Certified bond orders and charges of borole in the Hubbard model

The molecule is C₄H₅B, with the SMILES B1C=CC=C1. Its five heavy atoms, numbered in that order, have one π orbital each, and the five bonds are 1–2–3–4–5 and 1–5. The Hamiltonian is H = −t Σ hᵢⱼ + Σ εᵢnᵢ + U Σ nᵢ↑nᵢ↓, where hᵢⱼ = Σσ (c†ᵢσ cⱼσ + h.c.) hops along a bond. Here t = 1 and U = 6, so energies are in units of t. The site energy εᵢ is 4 on boron 1, and 0 elsewhere.

Consider the lowest state of this finite lattice model with four π electrons and total spin S = Sᶻ = 0, or the equal mixture if there are several. We bound its expectation values of 10 local operators X, such as h₂₃, n₃, n₁↑n₁↓ and S₂·S₃. A bond's order is ⟨hᵢⱼ⟩/2.

Bounds are rounded outwards (lower ones down, upper ones up, after a tiny safety margin that can shift even round values). Ratios and percentages come from the printed numbers.

The Hückel levels are −1.726, −0.618, 0.259, 1.618 and 4.467, so four free electrons close a shell below a gap of 0.877. Atom by atom, the frontier orbitals are (0, 0.60, 0.37, −0.37, −0.60) at −0.618 and (0.28, 0.53, −0.42, −0.42, 0.53) at 0.259. A numerical eigenvector of spin 0 over 100 determinants shows that the lowest singlet has ⟨H⟩ ≤ −1.8501, against −1.4427 for the best determinant found, a correlation energy of 0.4074. So that singlet's ⟨X⟩ lies between the least and greatest values over all moments that obey its ceiling on ⟨H⟩, make ⟨A†B⟩ a positive semidefinite matrix, and have ⟨A†Z⟩ = 0 for Z = Σnᵢ − 4 and the total Sᶻ and S⁺. Operators that lead to an impossible sector are set to annihilate the state. They are also invariant under spin rotations and the symmetry (2↔5, 3↔4). A and B run over 1, cᵢσ, nᵢ, nᵢ↑nᵢ↓, cᵢ↑cᵢ↓ and the spins Sᵢ and the families below, together with adjoints, spin-rotated images and i ↔ j.

level | added | moments | ⟨H⟩ ≥ | room under the ceiling | room/correlation energy | seconds for all X
1 | nᵢ↓cᵢ↑ on the 5 atoms | 62 | −2.2802 | 0.4301 | 106% | 1.6
2 | Sᶻᵢcⱼ↑ + S⁻ᵢcⱼ↓ on the 5 bonds; Sᶻᵢcₖ↑ + S⁻ᵢcₖ↓ on the 5 pairs i, k two bonds apart; c†c and cc on all 10 pairs (the D, Q and G conditions) | 222 | −1.8618 | 0.0117 | 2.9% | 6.5
3 | three-site density matrices, ρ ⪰ 0 on the 5 connected triples; S⁺ᵢcⱼ↓ on the 5 bonds; nᵢcⱼ↑ on the 5 bonds; the spin-½ parts of c†cc, one factor per atom, on the 5 connected triples | 558 | −1.8506 | 0.0005 | 0.12% | 53
4 | stationarity conditions, ⟨[H, A†B]⟩ = 0, true of any eigenstate, for A and B of the form cᵢ↑ or nᵢ↓cᵢ↑ | 560 | −1.8506 | 0.0005 | 0.12% | 52

Each end of each interval on ⟨X⟩ has its own verified certificate.

X | free electrons | level 1 | level 2 | level 3 | level 4 | symmetry-averaged trial state
h₁₂ | 0.236 | [0.10, 1.00] | [0.351, 0.487] | [0.3971, 0.4223] | [0.4078, 0.4111] | 0.4094
h₂₃ | 1.826 | [0.33, 1.46] | [0.87, 1.11] | [0.9696, 1.0122] | [0.9795, 1.0018] | 0.9914
h₃₄ | 0.730 | [0.03, 1.57] | [0.35, 0.67] | [0.466, 0.525] | [0.476, 0.515] | 0.495
h₂₃ − h₁₂ | 1.590 | [−0.45, 1.12] | [0.42, 0.71] | [0.5547, 0.6077] | [0.5686, 0.5937] | 0.5820
n₁ | 0.041 | [0.00, 0.52] | [0.067, 0.129] | [0.0847, 0.0957] | [0.0895, 0.0904] | 0.0899
n₃ | 0.918 | [0.81, 1.08] | [0.967, 1.005] | [0.9840, 0.9908] | [0.9871, 0.9878] | 0.9875
n₁↑n₁↓ | 0.0004 | [−0.001, 0.058] | [−0.001, 0.004] | [0.0005, 0.0012] | [0.0007, 0.0009] | 0.0008
n₃↑n₃↓ | 0.210 | [0.002, 0.142] | [0.037, 0.063] | [0.0471, 0.0518] | [0.0490, 0.0498] | 0.0494
S₁·S₂ | −0.005 | [−0.50, 0.31] | [−0.029, −0.005] | [−0.0157, −0.0119] | [−0.0148, −0.0125] | −0.0136
S₂·S₃ | −0.313 | [−0.72, 0.72] | [−0.629, −0.521] | [−0.5940, −0.5746] | [−0.5922, −0.5765] | −0.5850

Level 2 proves that bond 2–3 has a higher order than 1–2 and that the interaction lowers ⟨S₂·S₃⟩. Level 3 proves that atom 3 has a positive π charge. Subtracting level 4's intervals of h₂₃ and h₁₂ would give [0.5684, 0.5940], about the same as bounding the difference itself.

A worse trial state raises the ceiling. At level 3 the interval for h₁₂ then grows like this:

ceiling raised by | room | interval | width/√room
0 | 0.0005 | [0.3971, 0.4223] | 1.1
0.0004 | 0.0009 | [0.3921, 0.4273] | 1.2
0.001 | 0.0015 | [0.3864, 0.4329] | 1.2
0.006 | 0.0065 | [0.3601, 0.4591] | 1.2

From the first row to the third, the width goes as the room to the power 0.56, near the ½ expected if the least energy at fixed ⟨X⟩ is quadratic in ⟨X⟩.